Is the ground state in a magnetic field rotationally symmetric?

A particle in the plane has H = −∇² − BL + B²r²/4 + v, with L its angular momentum, B = 6 and v = 2r + 8/r. Let E(m) be its lowest energy with L = m. Without a field the ground state has m = 0. Prove or refute that it still has.

Bounds are rounded outwards (lower ones down, upper ones up). Differences and percentages come from the rounded numbers as printed.

For ψ = rᵐe^(imθ)f(r) with m ≥ 0, f is a radial function in 2m + 2 dimensions with V = v + B²r²/4 − mB, and E(−m) = E(m) + 2mB.

For m = 5, V = 9r² + 2r − 30 + 8/r. The state f = e^(−a²r²/2) has ⟨rⁿ⁺²⟩/⟨rⁿ⟩ = (n + 12)/(2a²) and ⟨r⟩ = 693√π/(512a), and kinetic energy 6a². So ⟨H⟩ = 6a² + 54/a² + 693√π/(256a) − 30 + 63√π·a/32, which has a minimum near a = 1.70, and a = 5/3 gives E(5) ≤ 50/3 + 486/25 + 2079√π/1280 − 30 + 105√π/32 < 14.81.

For m = 0, V = 9r² + 2r + 8/r. For real W(r), integrating ‖ψ′ + Wψ‖² by parts gives H = A†A + U, with A = d/dr + W and U = V + div W − W², where div W = W′ + W/r (it is enough to treat ψ that vanish near r = 0). As A†A ≥ 0, E(0) ≥ inf U, and a number lies under U if the difference can be written with no negative term. With W = ar, U = (9 − a²)r² + 2r + 2a + 8/r, and inf U is largest near a = 1.56. For W = 2r,
  div W = 4 and W² = 4r²
  U = 5r² + 2r + 4 + 8/r
  r(U − 37/2) = 5r³ + 2r² − 29r/2 + 8 = 5r(r − 1)² + 12(r − 13/16)² + 5/64 ≥ 0
so E(0) ≥ 37/2 = 18.5.

So the claim is false. Uncertified, the levels for m = 0 to 5 are 22.510, 18.531, 16.717, 15.739, 15.149 and 14.770. The proved E(0) − E(5) ≥ 18.5 − 14.81 = 3.69 is 48% of the numerical difference.